A ground-state mean from energy bounds: a compass model in a field on a graph of five sites and five bonds

Each site has a spin ½ with Pauli matrices X, Y, Z, and a string is a product of these. Enclose ⟨O⟩ in any ground state, for
  (a) H = −Z₁Z₂ − X₂X₃ − X₂X₄ − Y₂Y₅ − Z₄Z₅ − X₁ − X₂ − X₃ − X₄ − X₅
    O = X₁ + X₂ + X₃ + X₄ + X₅
  (b) H = −Y₁Y₂ − 2X₂X₃ − 2Z₂Z₄ − 2X₂X₅ − 2Y₄Y₅ − X₁ − X₂ − X₃ − X₄ − X₅
    O = X₂X₃ + X₂X₅

Bounds are rounded outwards (lower ones down, upper ones up). Percentages come from the rounded numbers as printed.

(a) For an upper bound, start from the state with X₁ = X₂ = X₃ = X₄ = X₅ = 1. With c = cos θ and s = sin θ, U = exp(iθG/2) has U†PU = cP + i·sPG if P anticommutes with G. Apply U in turn for
  G = Y₄Z₅, c₁ = 24/25, s₁ = 7/25
  G = Z₁Y₂, c₂ = 24/25, s₂ = 7/25
  G = Y₂Z₅, c₃ = 40/41, s₃ = −9/41
Only products of the fixed strings have nonzero means in the starting state, so ⟨Z₁Z₂⟩ = s₂c₃ = 56/205, ⟨X₂X₃⟩ = ⟨X₂⟩ = c₂c₃ = 192/205, ⟨X₂X₄⟩ = c₁c₂c₃ = 4608/5125, ⟨Y₂Y₅⟩ = −c₁s₃ = 216/1025, ⟨Z₄Z₅⟩ = s₁ = 7/25, ⟨X₁⟩ = c₂ = 24/25, ⟨X₃⟩ = 1, ⟨X₄⟩ = c₁ = 24/25, ⟨X₅⟩ = c₁c₃ = 192/205. This gives ⟨H⟩ = −56/205 − 192/205 − 4608/5125 − 216/1025 − 7/25 − 24/25 − 192/205 − 1 − 24/25 − 192/205 ≤ −7.3927.

If K = H + λO has ⟨K⟩ ≥ L in every state, then in a ground state λ⟨O⟩ is at least L minus the trial energy.

For λ = 1/2, K = −Z₁Z₂ − X₂X₃ − X₂X₄ − Y₂Y₅ − Z₄Z₅ − (1/2)X₁ − (1/2)X₂ − (1/2)X₃ − (1/2)X₄ − (1/2)X₅. On any set of mutually anticommuting strings P, Σ⟨P⟩² ≤ 1, because the operator Σ⟨P⟩P has the mean Σ⟨P⟩² and squares to that same number. These inequalities can be added with weights. The weighted sets
  1 × {Z₁Z₂, X₁}
  1 × {X₃}
  1 × {Z₄Z₅, X₄}
  2 × {Z₁Z₂, X₂X₃, Y₂Y₅}
  1 × {Z₁Z₂, Y₂Y₅, X₂}
  2 × {X₂X₄, Y₂Y₅, Z₄Z₅}
  1 × {Y₂Y₅, Z₄Z₅, X₅}
add up to 4⟨Z₁Z₂⟩² + 2⟨X₂X₃⟩² + 2⟨X₂X₄⟩² + 6⟨Y₂Y₅⟩² + 4⟨Z₄Z₅⟩² + ⟨X₁⟩² + ⟨X₂⟩² + ⟨X₃⟩² + ⟨X₄⟩² + ⟨X₅⟩² ≤ 9. By Cauchy–Schwarz, with each squared coupling divided by its coefficient in that sum,
  ⟨K⟩² ≤ 9·(1/4 + 1/2 + 1/2 + 1/6 + 1/4 + (1/4)/1 + (1/4)/1 + (1/4)/1 + (1/4)/1 + (1/4)/1) = 105/4,
so ⟨O⟩ ≥ (−√(105/4) + 7.3927)/(1/2) ≥ 4.538.

For λ = −1, K = −Z₁Z₂ − X₂X₃ − X₂X₄ − Y₂Y₅ − Z₄Z₅ − 2X₁ − 2X₂ − 2X₃ − 2X₄ − 2X₅. The weighted sets
  2 × {Z₁Z₂, X₁}
  2 × {X₃}
  2 × {Z₄Z₅, X₄}
  1 × {Z₁Z₂, X₂X₃, Y₂Y₅}
  2 × {Z₁Z₂, Y₂Y₅, X₂}
  1 × {X₂X₄, Y₂Y₅, Z₄Z₅}
  2 × {Y₂Y₅, Z₄Z₅, X₅}
add up to 5⟨Z₁Z₂⟩² + ⟨X₂X₃⟩² + ⟨X₂X₄⟩² + 6⟨Y₂Y₅⟩² + 5⟨Z₄Z₅⟩² + 2⟨X₁⟩² + 2⟨X₂⟩² + 2⟨X₃⟩² + 2⟨X₄⟩² + 2⟨X₅⟩² ≤ 12. By Cauchy–Schwarz,
  ⟨K⟩² ≤ 12·(1/5 + 1 + 1 + 1/6 + 1/5 + 4/2 + 4/2 + 4/2 + 4/2 + 4/2) = 754/5,
so ⟨O⟩ ≤ (√(754/5) − 7.3927) ≤ 4.888.

Hence 4.538 ≤ ⟨O⟩ ≤ 4.888, which is 3.5% of [−5, 5]. Numerically (uncertified) ⟨O⟩ ≈ 4.786.

(b) For an upper bound, start from the state with X₁ = X₂ = X₃ = X₄ = X₅ = 1. Apply U in turn for
  G = Z₄Y₅, c₁ = 15/17, s₁ = −8/17
  G = Y₂Z₄, c₂ = 24/25, s₂ = 7/25
Then ⟨Y₁Y₂⟩ = 0, ⟨X₂X₃⟩ = ⟨X₂⟩ = c₂ = 24/25, ⟨Z₂Z₄⟩ = s₂ = 7/25, ⟨X₂X₅⟩ = ⟨X₄⟩ = c₁c₂ = 72/85, ⟨Y₄Y₅⟩ = −s₁c₂ = 192/425, ⟨X₁⟩ = ⟨X₃⟩ = 1, ⟨X₅⟩ = c₁ = 15/17. This gives ⟨H⟩ = −2·(24/25) − 2·(7/25) − 2·(72/85) − 2·(192/425) − 1 − 24/25 − 1 − 72/85 − 15/17 = −4151/425 ≤ −9.7670.

For λ = 1, K = −Y₁Y₂ − X₂X₃ − 2Z₂Z₄ − X₂X₅ − 2Y₄Y₅ − X₁ − X₂ − X₃ − X₄ − X₅. The weighted sets
  3 × {Y₁Y₂, X₁}
  3 × {X₃}
  3 × {Y₁Y₂, X₂X₃, Z₂Z₄}
  3 × {Y₁Y₂, Z₂Z₄, X₂}
  4 × {Z₂Z₄, X₂X₅, Y₄Y₅}
  4 × {Z₂Z₄, Y₄Y₅, X₄}
  3 × {Y₄Y₅, X₅}
add up to 9⟨Y₁Y₂⟩² + 3⟨X₂X₃⟩² + 14⟨Z₂Z₄⟩² + 4⟨X₂X₅⟩² + 11⟨Y₄Y₅⟩² + 3⟨X₁⟩² + 3⟨X₂⟩² + 3⟨X₃⟩² + 4⟨X₄⟩² + 3⟨X₅⟩² ≤ 23. By Cauchy–Schwarz,
  ⟨K⟩² ≤ 23·(1/9 + 1/3 + 4/14 + 1/4 + 4/11 + 1/3 + 1/3 + 1/3 + 1/4 + 1/3) = 93311/1386,
so ⟨O⟩ ≥ (−√(93311/1386) + 9.767) ≥ 1.561.

For λ = −3, K = −Y₁Y₂ − 5X₂X₃ − 2Z₂Z₄ − 5X₂X₅ − 2Y₄Y₅ − X₁ − X₂ − X₃ − X₄ − X₅. The weighted sets
  1 × {Y₁Y₂, X₁}
  1 × {X₃}
  5 × {Y₁Y₂, X₂X₃, Z₂Z₄}
  1 × {Y₁Y₂, Z₂Z₄, X₂}
  5 × {Z₂Z₄, X₂X₅, Y₄Y₅}
  1 × {Z₂Z₄, Y₄Y₅, X₄}
  1 × {Y₄Y₅, X₅}
add up to 7⟨Y₁Y₂⟩² + 5⟨X₂X₃⟩² + 12⟨Z₂Z₄⟩² + 5⟨X₂X₅⟩² + 7⟨Y₄Y₅⟩² + ⟨X₁⟩² + ⟨X₂⟩² + ⟨X₃⟩² + ⟨X₄⟩² + ⟨X₅⟩² ≤ 15. By Cauchy–Schwarz,
  ⟨K⟩² ≤ 15·(1/7 + 25/5 + 4/12 + 25/5 + 4/7 + 1 + 1 + 1 + 1 + 1) = 1685/7,
so ⟨O⟩ ≤ (√(1685/7) − 9.767)/3 ≤ 1.916.

Hence 1.561 ≤ ⟨O⟩ ≤ 1.916, which is 8.9% of [−2, 2]. Numerically ⟨O⟩ ≈ 1.786.